Bounds on the magnetization curve of the mixed-spin (1/2, 3/2) Heisenberg antiferromagnet on a 1/4-depleted square lattice, J = (1, 1)

Spins 1/2 (A sites) and 3/2 (B sites) sit on an infinite square lattice with 1/4 of its sites removed. Its 2D cell has three sites (A1, A2, B), and A2(1,0) is A2 shifted by (1,0) cells. Each cell's four bonds form two symmetry classes:
class 1, J₁ = 1: A1–A2, A1–A2(1,0) (making chains)
class 2, J₂ = 1: A1–B(0,−1), A2–B (making three-site paths)
H = Σ J Sᵢ·Sⱼ − h Σ Sᶻᵢ counts each bond once, with ħ = 1. Bound the ground-state energy per site e at every h ≥ 0, and the field h* at which all spins become polarized.

Decimal bounds and ranges are rounded outwards (lower ends down, upper ends up). Gaps and the trial energy's size come from the rounded bounds.

Let c₁, c₂ be the mean of ⟨S·S⟩ over each class, and m that of ⟨Sᶻ⟩, which by site letter is m = (2/3)m(A) + (1/3)m(B). Then e = (2/3)c₁ + (2/3)c₂ − hm. A piece with total spin T has Tᶻ ≤ T, so any rising line under its levels, plotted against T, is an operator inequality in Tᶻ. Averaged over the piece's symmetry copies, it holds for these means in any state. S₁, S₂, … are a piece's spins as listed, and a sum of spins shares its letter with its quantum number.

The bond A1–A2 has levels −3/4, 1/4 at T = 0, 1, so c₁ ≥ max[−3/4, 2m(A) − 3/4].
The bond A1–B(0,−1) has levels −5/4, 3/4 at T = 1, 2, so c₂ ≥ max[−5/4, 2m(A) + 2m(B) − 13/4].
(a) On the two-arm star {A1, A2, B(0,−1)}, K = S₂+S₃ and T = S₁+K give S₁·K = (1/2)T(T+1) − (1/2)K(K+1) − 3/8. Its lowest level for each T is −1, −3/2, 1 at T = 1/2, 3/2, 5/2, and Tᶻ averages to 2m(A) + m(B). So
  c₁ + c₂ ≥ max[−3/2, 5m(A) + (5/2)m(B) − 21/4].
(b) On the two-arm star {B, A2, A1(0,1)}, K = S₂+S₃ and T = S₁+K give S₁·K = (1/2)T(T+1) − (1/2)K(K+1) − 15/8. Its lowest level for each T is −5/2, −1, 3/2 at T = 1/2, 3/2, 5/2, and Tᶻ averages to 2m(A) + m(B). So
  2c₂ ≥ max[−5/2, 3m(A) + (3/2)m(B) − 13/4, 5m(A) + (5/2)m(B) − 19/4].
(c) On the two-arm star {A1, A2, A2(1,0)}, K = S₂+S₃ and T = S₁+K give S₁·K = (1/2)T(T+1) − (1/2)K(K+1) − 3/8. Its lowest level for each T is −1, 1/2 at T = 1/2, 3/2, and Tᶻ averages to 3m(A). So
  2c₁ ≥ max[−1, (9/2)m(A) − 7/4].
(d) On the three-arm star {A1, A2, A2(1,0), B(0,−1)}, K = S₂+S₃+S₄ and T = S₁+K give S₁·K = (1/2)T(T+1) − (1/2)K(K+1) − 3/8. Its lowest level for each T is −3/4, −5/4, −7/4, 5/4 at T = 0, 1, 2, 3, and Tᶻ averages to 3m(A) + m(B). So
  2c₁ + c₂ ≥ max[−7/4, 9m(A) + 3m(B) − 31/4].

Minimizing e under these, with c₁ ≤ 1/4, c₂ ≤ 3/4, |m(A)| ≤ 1/2 and |m(B)| ≤ 3/2, gives a broken line:
h | optimal c₁, c₂ | optimal m(A), m(B) | e ≥
0 to 3/4 | −1/4, −5/4 | −1/2, 3/2 | −1 − (1/6)h
3/4 to 3/2 | −1/2, −3/4 | −1/12, 4/3 | −5/6 − (7/18)h
3/2 to 4 | −1/2, −1/2 | 1/8, 5/4 | −2/3 − (1/2)h
above 4 | 1/4, 3/4 | 1/2, 3/2 | 2/3 − (5/6)h
As e is concave in h, and its slope is at least −5/6, only the corners need proof, each by a positive combination of the inequalities:
  h = 0: e = (2/3)(c₁ + c₂) ≥ −1
  h = 3/4: e = (1/12)(4c₂ − 6m(A) − 3m(B)) + (1/3)(2c₁ + c₂) ≥ −13/24 − 7/12 = −9/8
  h = 3/2: e = (1/6)(4c₂ − 6m(A) − 3m(B)) + (2/3)c₁ ≥ −13/12 − 1/3 = −17/12
  h = 4: e = (2/3)(c₁ − 2m(A)) + (2/3)(c₂ − 2m(A) − 2m(B)) ≥ −1/2 − 13/6 = −8/3

Trial states give upper bounds. In the cone state the spins have azimuth 0° at A1, 180° at A2, 0° at B, advancing by 0° and 180° per cell along the axes, and one polar angle θ. So e ≤ −(2/3) sin²θ + (2/3) cos²θ − (5/6)h cos θ, which is least at cos θ = (5/16)h, up to 1.
State 1 has all spins up: c₁ = 1/4, c₂ = 3/4 and m = 5/6, so e ≤ 2/3 − (5/6)h.

The pieces are added one at a time below. Gaps are relative to 0.666, the size of the trial energy at h = 0. The last column is what the inequalities allow once e is at most the trial energy, before that is rounded.
h | e ≥ from bonds | with (a) | with (b) | with (c) | with (d) | e ≤ | gap | m over its saturated value
0 | −1.334 | −1.000 | −1.000 | −1.000 | −1.000 | −0.666 (cone) | 50% | ≤ 0.60
1 | −1.667 | −1.417 | −1.389 | −1.278 | −1.223 | −0.796 (cone) | 64% | ≤ 0.75
2 | −2.000 | −1.834 | −1.800 | −1.667 | −1.667 | −1.187 (cone) | 72% | 0.11 to 0.89
3 | −2.334 | −2.250 | −2.234 | −2.167 | −2.167 | −1.838 (cone) | 49% | 0.38 to 1.00

Above h = 4 the lower bound equals the polarized state's energy, so h* ≤ 4. The cone is lower than that state up to h = 16/5. Small tilts εu, with u = 3, −3, 1 on A1, A2, B and reversed with each step along the second axis, do better. As Σ(uᵢ − uⱼ)² is 72 and 32 by class, they change a cell's energy by ε²/2 times hΣSᵢuᵢ² − ΣJSᵢSⱼ(uᵢ − uⱼ)² = (21/2)h − 42, which is negative for h < 4. So h* = 4 exactly.